Ising network of six spins with a mode that stretches three bonds

With Pauli matrices X, Y, Z, and no cut-off on the quanta, whose energy is the unit,
H = h + a†a + gV(a + a†), g = 0.4,
h = X₁ + X₂ + X₃ + X₄ + X₅ + X₆ + 0.25(Z₁Z₂ + Z₁Z₅ + Z₂Z₃ + Z₂Z₆ + Z₃Z₄ + Z₃Z₆ + Z₄Z₅ + Z₄Z₆ + Z₅Z₆),
V = Z₁Z₂ + Z₃Z₆ + Z₄Z₅.
Enclose the lowest energy E.

Bounds are rounded outwards (lower ones down, upper ones up). Gaps come from the printed numbers.

h has the lowest level −6.127. With |A|² = A†A, dropping |a + gV|² leaves h − 0.16V² ≥ −6.666, where
V² = 3 + 2(Z₁Z₂Z₃Z₆ + Z₁Z₂Z₄Z₅ + Z₃Z₄Z₅Z₆).
The bound ignores the commutators
C = [h, V] = −2i(Y₁Z₂ + Z₁Y₂ + Y₃Z₆ + Z₃Y₆ + Y₄Z₅ + Z₄Y₅),
D = [V, C] = −4(X₁ + X₂ + X₃ + X₄ + X₅ + X₆),
C†C = 24 + 8(X₁X₂ + X₃X₆ + X₄X₅) + 8(Y₁Z₂Y₃Z₆ + Y₁Z₂Z₃Y₆ + Z₁Y₂Y₃Z₆ + Z₁Y₂Z₃Y₆ + Y₁Z₂Y₄Z₅ + Y₁Z₂Z₄Y₅ + Z₁Y₂Y₄Z₅ + Z₁Y₂Z₄Y₅ + Y₃Y₄Z₅Z₆ + Y₃Z₄Y₅Z₆ + Z₃Y₄Z₅Y₆ + Z₃Z₄Y₅Y₆).

Eigenstates have ⟨[H, Va]⟩ = ⟨(C − V)a − gV²⟩ = 0. Adding cg times this and its adjoint turns the square into |a + g(1 − c)V − gcC|², and leaves h − g²[(1 + c²)V² − c(1 − c)D + c²C†C]. Its lowest level, a lower bound on E for any c, is at least −6.507 at c = 0.05, −6.402 at 0.1, −6.352 at 0.15, −6.360 at 0.2 and −6.433 at 0.25 (near the best of eleven values tried, 30 ms in all). For c = 0.15 the operator is
h − 0.1636V² + 0.0204D − 0.0036C†C = −0.5772 + 0.9184(X₁ + X₂ + X₃ + X₄ + X₅ + X₆) − 0.0288(X₁X₂ + X₃X₆ + X₄X₅) + 0.25(Z₁Z₂ + Z₁Z₅ + Z₂Z₃ + Z₂Z₆ + Z₃Z₄ + Z₃Z₆ + Z₄Z₅ + Z₄Z₆ + Z₅Z₆) − 0.0288(Y₁Z₂Y₃Z₆ + Y₁Z₂Z₃Y₆ + Z₁Y₂Y₃Z₆ + Z₁Y₂Z₃Y₆ + Y₁Z₂Y₄Z₅ + Y₁Z₂Z₄Y₅ + Z₁Y₂Y₄Z₅ + Z₁Y₂Z₄Y₅ + Y₃Y₄Z₅Z₆ + Y₃Z₄Y₅Z₆ + Z₃Y₄Z₅Y₆ + Z₃Z₄Y₅Y₆) − 0.3272(Z₁Z₂Z₃Z₆ + Z₁Z₂Z₄Z₅ + Z₃Z₄Z₅Z₆).

The adiabatic bound works with the coordinate q = (a + a†)/2 instead. The zero-point energy of an oscillator of frequency κ gives a†a ≥ (1 − κ²)q² − (1 − κ)/2, and what is left can be minimized at each q. The lowest level of h + 0.8qV is concave in q, so it lies above its chords, and its slope is at most 2.4 in size. At q = −1.4, −1.2, …, 1.4 it is at least −6.717, −6.524, −6.364, −6.24, −6.153, −6.105, −6.096, −6.128, −6.198, −6.307, −6.451, −6.628, −6.835, −7.071, −7.331. With κ = 0.6 the worst piece is −5.92 − 0.885q + 0.64q² − 0.2, at q ≈ 0.691, so E ≥ −6.426. A finer and wider grid gives −6.422 at κ = 0.6, and a coherent state at q = 0.25 gives E ≤ −6.158.

Ritz gives −6.240 with 1 quantum, −6.2610 with 2 and −6.26599 with 4. From below, E ≥ x if every 64×64 pivot Fₙ = h + n − x − (n + 1)g²VFₙ₊₁⁻¹V is positive, where a completed square shows Fₙ ≥ n/2 for large n. With that and Ritz at 18 quanta, E is in [−6.2661172, −6.2661171] (0.1 s). Relative to the shift from h's level (≈ 0.139) the gaps are 288% (square), 62% (commutator) and 112% (adiabatic).

uncertified means | h | V² | D | C†C
lowest level at c = 0 | −6.08 | 3.68 | 23.22 | 39.66
at c = 0.15 | −6.09 | 3.59 | 23.17 | 41.45
Ritz state, with ⟨a†a⟩ ≈ 0.089 | −6.01 | 3.43 | 22.85 | 46.94

As g varies, with the lower bounds on the left:
g | square | commutator (c) | adiabatic (κ) | E | coherent state
0.1 | −6.159 | −6.140 (0.15) | −6.168 (0.95) | [−6.135, −6.134] | −6.128
0.2 | −6.254 | −6.178 (0.15) | −6.227 (0.88) | [−6.157, −6.156] | −6.131
0.3 | −6.419 | −6.245 (0.15) | −6.307 (0.75) | [−6.198, −6.197] | −6.139
0.4 | −6.666 | −6.352 (0.15) | −6.422 (0.6) | [−6.267, −6.266] | −6.158
0.6 | −7.491 | −6.801 (0.15) | −6.935 (0.15) | [−6.635, −6.634] | −6.477
0.8 | −8.980 | −8.256 (0.1) | −8.567 (0.05) | [−8.135, −8.134] | −8.079